Two strictly correlated electrons in an exponential cloud with a dome-shaped core

In continuous three-dimensional space, two electrons have a density ρ that is the sum of a part ∝ (1 − r²/4)^(3/2) for r < 2, holding 1, and a part ∝ exp(−0.4r), holding 1. Pairs at distance d repel with w = 1/d. V is the least mean repulsion of any plan, a joint distribution of the two positions with density ρ.

Bounds on the repulsion are rounded outwards (lower ones down, upper ones up). Gaps come from the printed numbers.

The distance is at most r₁ + r₂, with equality on opposite sides of the centre. Its mean is therefore at most ∫rρ ≈ 1·1.164 + 1·7.5 = 8.664, and as w is falling and convex, V ≥ w(∫rρ) ≥ 0.115. Placing the second electron at −r₁ gives V ≤ ∫ρ/(4r) ≤ 0.305. Convexity also makes it best to match small radii with large ones, since swapping partners brings two distances closer together whenever one pair has both larger radii. With N(r) the mean number within r, the optimal plan has N(r₁) = t and N(r₂) = 2 − t, for t uniform in (0, 1). The two radii meet at r = 1.78.

To bound its energy, cut t into K equal slices. Since w is convex, a pair's mean repulsion in a slice is at least w at its mean distance (Jensen), and at most the chord of w there, drawn across all distances that the positions' ranges allow (w at the least, if they are unbounded). For K = 5, with the chords from unrounded radii:
t | inner radius | outer radius | mean distance | repulsion ≥ | ≤
0 to 0.2 | 0 to 0.813 | 10.7 to ∞ | 0.599 + 14.3 | 0.0671 | 0.0935
0.2 to 0.4 | 0.813 to 1.07 | 7.76 to 10.7 | 0.947 + 9.10 | 0.0995 | 0.1021
0.4 to 0.6 | 1.07 to 1.28 | 5.71 to 7.76 | 1.174 + 6.703 | 0.1269 | 0.1297
0.6 to 0.8 | 1.28 to 1.49 | 3.84 to 5.71 | 1.381 + 4.782 | 0.1622 | 0.1671
0.8 to 1 | 1.49 to 1.78 | 1.78 to 3.84 | 1.6195 + 2.7299 | 0.2299 | 0.2471

Averaging over the slices, with the last upper bound standing for V in gap/V:
K | V ≥ | V ≤ | gap/V | time
1 | 0.115 | 0.561 | 321% | <0.01 s
2 | 0.130 | 0.190 | 43% | <0.01 s
5 | 0.13712 | 0.14790 | 7.8% | 0.01 s
20 | 0.13881 | 0.13982 | 0.73% | 0.03 s
100 | 0.138939 | 0.139025 | 0.062% | 0.1 s
500 | 0.1389487 | 0.1389581 | 0.0068% | 0.8 s

The dual certificate is the Kantorovich potential u, with u′(r) = w′(r + f), where f is the partner's radius, and u(∞) = 0. Then u(r₁) + u(r₂) − w(d) is greatest on the plan, where it equals 0.344, so V = ∫ρu − 0.344. Uncertified values:
r | N(r) | f | w(r + f) | u(r) | u(f)
0.29 | 0.010 | 20.9 | 0.047 | 0.343 | 0.048
0.5 | 0.051 | 15.7 | 0.062 | 0.343 | 0.063
0.73 | 0.149 | 11.8 | 0.080 | 0.342 | 0.082
0.95 | 0.300 | 9.04 | 0.100 | 0.340 | 0.104
1.1 | 0.430 | 7.42 | 0.117 | 0.338 | 0.123
1.3 | 0.622 | 5.50 | 0.147 | 0.335 | 0.156
1.4 | 0.719 | 4.61 | 0.166 | 0.332 | 0.178
1.6 | 0.891 | 2.87 | 0.224 | 0.325 | 0.243
2 | 1.047 | 1.69 | 0.271 | 0.295 | 0.319
4.8 | 1.302 | 1.38 | 0.162 | 0.173 | 0.333
7.8 | 1.603 | 1.06 | 0.113 | 0.118 | 0.339
12 | 1.857 | 0.718 | 0.079 | 0.081 | 0.342